Bounds on the magnetization curve of the spin-1 Heisenberg antiferromagnet on a bond-depleted diamond lattice, J = (1/2, 1/2, 1, 1)

Spins 1 sit on an infinite diamond lattice with 1/6 of its bonds removed. Its 3D cell has six sites (A1, A2, B, C1, C2, D), and C2(0,1,1) is C2 shifted by (0,1,1) cells. Each cell's ten bonds form four symmetry classes:
class 1, J₁ = 1/2: A1–B, A2–B (making three-site paths)
class 2, J₂ = 1/2: A1–C2(0,1,1), A2–C1(0,0,−1) (making dimers)
class 3, J₃ = 1: B–D, B–D(1,0,0) (making chains)
class 4, J₄ = 1: A1–C1, A1–C1(1,0,0), A2–C2, A2–C2(−1,0,0) (making chains)
H = Σ J Sᵢ·Sⱼ − h Σ Sᶻᵢ counts each bond once, with ħ = 1. Bound the ground-state energy per site e at every h ≥ 0, and the field h* at which all spins become polarized.

Decimal bounds and ranges are rounded outwards (lower ends down, upper ends up). Gaps and the trial energy's size come from the rounded bounds.

Let c₁, c₂, c₃, c₄ be the mean of ⟨S·S⟩ over each class, and m that of ⟨Sᶻ⟩, which by site letter is m = (1/3)m(A) + (1/6)m(B) + (1/3)m(C) + (1/6)m(D). Then e = (1/6)c₁ + (1/6)c₂ + (1/3)c₃ + (2/3)c₄ − hm. A piece with total spin T has Tᶻ ≤ T, so any rising line under its levels, plotted against T, is an operator inequality in Tᶻ. Averaged over the piece's symmetry copies, it holds for these means in any state. S₁, S₂, … are a piece's spins as listed, and a sum of spins shares its letter with its quantum number.

The bond A1–B has levels −2, −1, 1 at T = 0, 1, 2, so c₁ ≥ max[−2, m(A) + m(B) − 2, 2m(A) + 2m(B) − 3].
The bond A1–C2(0,1,1) likewise gives c₂ ≥ max[−2, m(A) + m(C) − 2, 2m(A) + 2m(C) − 3].
The bond B–D likewise gives c₃ ≥ max[−2, m(B) + m(D) − 2, 2m(B) + 2m(D) − 3].
The bond A1–C1 likewise gives c₄ ≥ max[−2, m(A) + m(C) − 2, 2m(A) + 2m(C) − 3].
(a) On the four-arm star {A1, B, C1, C1(1,0,0), C2(0,1,1)}, K = S₂+S₃+S₄+S₅ and T = S₁+K give S₁·K = (1/2)T(T+1) − (1/2)K(K+1) − 1. Its lowest level for each T is −2, −3, −4, −5, −1, 4 at T = 0, 1, 2, 3, 4, 5, and Tᶻ averages to m(A) + m(B) + 3m(C). So
  c₁ + c₂ + 2c₄ ≥ max[−5, 4m(A) + 4m(B) + 12m(C) − 17, 5m(A) + 5m(B) + 15m(C) − 21].
(b) On the two-arm star {B, D, D(1,0,0)}, K = S₂+S₃ and T = S₁+K give S₁·K = (1/2)T(T+1) − (1/2)K(K+1) − 1. Its lowest level for each T is −2, −3, −1, 2 at T = 0, 1, 2, 3, and Tᶻ averages to m(B) + 2m(D). So
  2c₃ ≥ max[−3, 2m(B) + 4m(D) − 5, 3m(B) + 6m(D) − 7].
(c) The two-arm star {A1, C1, C1(1,0,0)} has the levels of (b), and Tᶻ averages to m(A) + 2m(C). So
  2c₄ ≥ max[−3, 2m(A) + 4m(C) − 5, 3m(A) + 6m(C) − 7].

Minimizing e under these, with c₁ ≤ 1, c₂ ≤ 1, c₃ ≤ 1, c₄ ≤ 1, |m(A)| ≤ 1, |m(B)| ≤ 1, |m(C)| ≤ 1 and |m(D)| ≤ 1, gives a broken line:
h | optimal c₁, c₂, c₃, c₄ | optimal m(A), m(B), m(C), m(D) | e ≥
0 to 1 | −1/2, −3/2, −3/2, −3/2 | 1/4, 1, 1/4, −1/2 | −11/6 − (1/4)h
1 to 3 | −13/8, −9/8, −3/2, −9/8 | 3/8, 0, 1/2, 1/2 | −41/24 − (3/8)h
3 to 4 | −1, −1, −1, −1 | 1/2, 1/2, 1/2, 1/2 | −4/3 − (1/2)h
4 to 5 | −1, −1, −1/2, −1 | 1/2, 1/2, 1/2, 3/4 | −7/6 − (13/24)h
5 to 16/3 | −1, −1/2, −1/2, −1/2 | 1/2, 1/2, 3/4, 3/4 | −3/4 − (5/8)h
16/3 to 17/3 | 0, −1/2, 1, −1/2 | 1/2, 1, 3/4, 1 | −1/12 − (3/4)h
above 17/3 | 1, 1, 1, 1 | 1, 1, 1, 1 | 4/3 − h
As e is concave in h, and its slope is at least −1, only the corners need proof, each by a positive combination of the inequalities. For example:
  h = 0: e = (1/6)(c₁ + c₂ + 2c₄) + (1/3)c₃ + (1/3)c₄ ≥ −5/6 − 1/2 − 1/2 = −11/6
  h = 4: e = (1/6)(c₁ − m(A) − m(B)) + (1/6)(c₂ − 2m(A) − 2m(C)) + (1/6)(c₃ − 2m(B) − 2m(D)) + (1/3)(c₄ − m(A) − m(C)) + (1/6)(c₄ − 2m(A) − 2m(C)) + (1/6)(c₃ − m(B) − 2m(D)) + (1/6)(c₄ − m(A) − 2m(C)) ≥ −1/3 − 1/2 − 1/2 − 2/3 − 1/2 − 5/12 − 5/12 = −10/3
  h = 17/3: e = (1/6)(−m(D)) + (1/6)(c₁ − 2m(A) − 2m(B)) + (1/6)(c₂ − 2m(A) − 2m(C)) + (2/9)(c₃ − 2m(B) − 2m(D)) + (4/9)(c₄ − 2m(A) − 2m(C)) + (1/18)(2c₃ − 3m(B) − 6m(D)) + (1/9)(2c₄ − 3m(A) − 6m(C)) ≥ −1/6 − 1/2 − 1/2 − 2/3 − 4/3 − 7/18 − 7/9 = −13/3

Trial states give upper bounds. In the cone state the spins have azimuth 0° at A1, 0° at A2, 180° at B, 180° at C1, 180° at C2, 0° at D in every cell, and one polar angle θ. So e ≤ −(4/3) sin²θ + (4/3) cos²θ − h cos θ, which is least at cos θ = (3/16)h, up to 1.
State 1 has A1, A2 and D down and the rest up: c₁ = −1, c₂ = −1, c₃ = −1, c₄ = −1 and m = 0, so e ≤ −4/3.
State 2 has all spins up: c₁ = 1, c₂ = 1, c₃ = 1, c₄ = 1 and m = 1, so e ≤ 4/3 − h.

The pieces are added one at a time below. Gaps are relative to 1.333, the size of the trial energy at h = 0. The last column is what the inequalities allow once e is at most the trial energy, before that is rounded.
h | e ≥ from bonds | with (a) | with (b) | with (c) | e ≤ | gap | m over its saturated value
0 | −2.667 | −2.167 | −2.000 | −1.834 | −1.333 (state 1) | 38% | ≤ 0.50
1 | −2.667 | −2.167 | −2.084 | −2.084 | −1.427 (cone) | 49% | ≤ 0.62
2 | −2.667 | −2.500 | −2.500 | −2.459 | −1.708 (cone) | 56% | ≤ 0.72
3 | −3.000 | −3.000 | −2.917 | −2.834 | −2.177 (cone) | 49% | 0.11 to 0.81
4 | −3.500 | −3.500 | −3.389 | −3.334 | −2.833 (cone) | 38% | 0.25 to 0.90
5 | −4.000 | −4.000 | −3.938 | −3.875 | −3.677 (cone) | 15% | 0.42 to 0.99

Above h = 17/3 the lower bound equals the polarized state's energy, so h* ≤ 17/3. The cone is lower than that state up to h = 16/3. Small tilts εu, with u = 6, 6, −5, −5, −5, 3 on A1, A2, B, C1, C2, D, do better. As Σ(uᵢ − uⱼ)² is 242, 242, 128 and 484 by class, they change a cell's energy by ε²/2 times hΣSᵢuᵢ² − ΣJSᵢSⱼ(uᵢ − uⱼ)² = 156h − 854, which is negative for h < 427/78. So 5.474 ≤ h* ≤ 5.667.